Temple's bound for H₈⁷⁺ as a piece of the triangular lattice

Nuclei 1–8, each of charge 1, are fixed in the xy plane at (0,1), (1,0), (1,2), (2,1), (3,0), (3,2), (5,0) and (5,2), with x in units of 1.5 and y in units of 1.5√3. An electron in ℝ³, at distances r₁, …, r₈ from them, has H = −½Δ − 1/r₁ − … − 1/r₈ in atomic units. We enclose its ground energy E from a trial function's mean ⟨H⟩ and variance σ².

Bounds are rounded outwards (lower ones down, upper ones up), and gaps come from the printed numbers. Each basis's ⟨H⟩ and Eckart's numerator are rounded up, and ρ and Eckart's denominator down.

The point group C₂v makes the sites within {2,3}, {5,6} and {7,8} equivalent. The distances, which the sums use unrounded, are
site | to 1 | to 2 | to 3 | to 4 | to 5 | to 6 | to 7 | to 8 | others' charge/distance, summed | ⟨H⟩ in its 1s orbital
1 | 0 | 3 | 3 | 3 | 5.20 | 5.20 | 7.94 | 7.94 | 1.64 | −2.13
2 | 3 | 0 | 5.20 | 3 | 3 | 6 | 6 | 7.94 | 1.65 | −2.14
4 | 3 | 3 | 3 | 0 | 3 | 3 | 5.20 | 5.20 | 2.05 | −2.53
5 | 5.20 | 3 | 6 | 3 | 0 | 5.20 | 3 | 6 | 1.72 | −2.21
7 | 7.94 | 6 | 7.94 | 5.20 | 3 | 6 | 0 | 5.20 | 1.30 | −1.80

The ground state has no node, so the group leaves it unchanged, and all trial functions below are invariant too. If ρ is at most the next level of that symmetry, then ⟨(H−E)(H−ρ)⟩ ≥ 0, so E ≥ ⟨H⟩ − σ²/(ρ − ⟨H⟩) once ⟨H⟩ < ρ. Birman–Schwinger with N Sturmian shells on each of the 8 sites and a bounded tail certifies these floors under the first three such levels:
N | lowest | second | third | time
2 | −5.56 | −5.56 | −5.56 | 80 ms
4 | −3.06 | −2.96 | −2.93 | 80 ms
6 | −2.68 | −2.41 | −2.33 | 0.2 s
8 | −2.61 | −2.28 | −2.19 | 0.6 s
12 | −2.591 | −2.233 | −2.129 | 10 s
So take ρ = −2.24.

As a first trial function u, add up
2e^(−r₁²);
2e^(−rᵢ²) for i = 2,3;
4e^(−0.12r₄²) + 10e^(−r₄²);
2e^(−rᵢ²) for i = 5,6.
With T = −½Δ and V = T − H, normalized u has ⟨T⟩ = 0.404, ⟨V⟩ = 2.915, ‖Tu‖² = 0.658, 2⟨Tu,Vu⟩ = 3.310 and ⟨V²⟩ = 9.341. So ⟨H⟩ is in [−2.512, −2.511] and σ² = ‖Hu‖² − ⟨H⟩² ≈ 0.658 − 3.310 + 9.341 − 6.306, from unrounded integrals, is at most 0.383, which gives E ≥ −2.512 − 0.383/0.271 ≥ −3.93.

Now give each site Gaussians with exponents 0.025×2.5ʲ, j = 0–31 for s, 1–10 for p, 1–6 for d and 2–4 for f, and keep their combinations of that symmetry; the interval integrals take 69 s. Temple uses the Ritz vector, and Lehmann's bound is Temple's maximized over the basis, which grows in j or in angular momentum, whichever gives the smaller σ². The split is the percentage of σ² within 0.12 of a site, from 0.12 to 1.2, and beyond 1.2 (uncertified).
basis | size | ⟨H⟩ | σ² ≤ | split | Temple | Lehmann | its gap/(−E)
s, j≤3 | 20 | −2.530 | 0.317 | 38/52/10 | −3.63 | −3.48 | 37%
s, j≤6 | 35 | −2.572 | 0.216 | 81/14/5 | −3.23 | −3.10 | 20%
s, j≤10 | 55 | −2.574 | 0.0596 | 67/15/18 | −2.76 | −2.74 | 6.4%
s, j≤15 | 80 | −2.5744 | 0.0242 | 19/37/44 | −2.647 | −2.633 | 2.3%
sp, j≤15 | 160 | −2.5832 | 0.00828 | 49/18/33 | −2.608 | −2.606 | 0.88%
spd, j≤15 | 238 | −2.5845 | 0.00414 | 95/2/3 | −2.597 | −2.597 | 0.48%
spd, j≤20 | 263 | −2.58455 | 0.000598 | 69/13/18 | −2.5863 | −2.5861 | 0.060%
spd, j≤25 | 288 | −2.584552 | 0.000235 | 21/33/46 | −2.58524 | −2.58507 | 0.020%
spdf, j≤25 | 336 | −2.584573 | 9.34×10⁻⁵ | 45/23/32 | −2.58485 | −2.58480 | 0.0088%
spdf, j≤31 | 366 | −2.584573 | 5.53×10⁻⁵ | 8/38/54 | −2.58474 | −2.58469 | 0.0045%
In the last row Temple's bound is 5.53×10⁻⁵/0.345 ≈ 0.00016 under ⟨H⟩, and beats the Sturmian floor −2.591.

Raising the top exponent from 23283 to 2.3×10⁶ divides σ² by 6.9 and lifts Temple's bound by 0.011, while the unrounded ⟨H⟩ moves by 6×10⁻⁹. A missing cusp costs variance in proportion to (charge × ψ)² at the site. The best ψ has |ψ| = 0.12 at {1}, |ψ| = 0.12 at {2,3}, |ψ| = 0.52 at {4}, |ψ| = 0.11 at {5,6} and |ψ| = 0.0076 at {7,8}, which, counting every site, predicts shares of 4%, 9%, 80%, 7% and <1%; within 0.12 of the sites, the row spd, j≤15 has 4%, 8%, 80%, 8% and <1%.

Leaving out some of the 366 functions moves the two unrounded bounds as follows:
left out | ⟨H⟩ rises by | Lehmann falls by
j>10 | 6.0×10⁻⁶ | 0.10
exponents up to 0.0625 | 1.1×10⁻⁶ | 6.9×10⁻⁶
p | 0.00062 | 0.0076
d | 0.0011 | 0.0081
f | 2.1×10⁻⁵ | 0.00027
those on {1} | 0.0027 | 0.0024
those on {2,3} | 0.0055 | 0.010
those on {4} | 0.064 | 0.20
those on {5,6} | 0.0053 | 0.0044
those on {7,8} | 2.6×10⁻⁵ | 0.00013

The second level's floor from N = 4, −2.96, is under E itself and can't serve as ρ. With ρ = −2.41 from N = 6, Temple's last gap would be 0.00032 in place of 0.00016. Ignoring symmetry, ρ couldn't exceed the first excited level, about −2.290 (uncertified), which would widen the gap at least 1.1-fold. Lehmann's method with two levels under ρ = −2.13 gives E ≥ −2.58466. Its floor for the second level of this symmetry, with the second Ritz value, puts that level in [−2.22175, −2.22136], which is [0.36282, 0.36330] above E. By Eckart's inequality, at most (⟨H⟩ − E)/(ρ − E) ≤ 8.7×10⁻⁵/0.344 ≤ 0.00026 of the last Ritz vector's squared norm lies outside the true state. Altogether −2.58466 ≤ E ≤ −2.584573.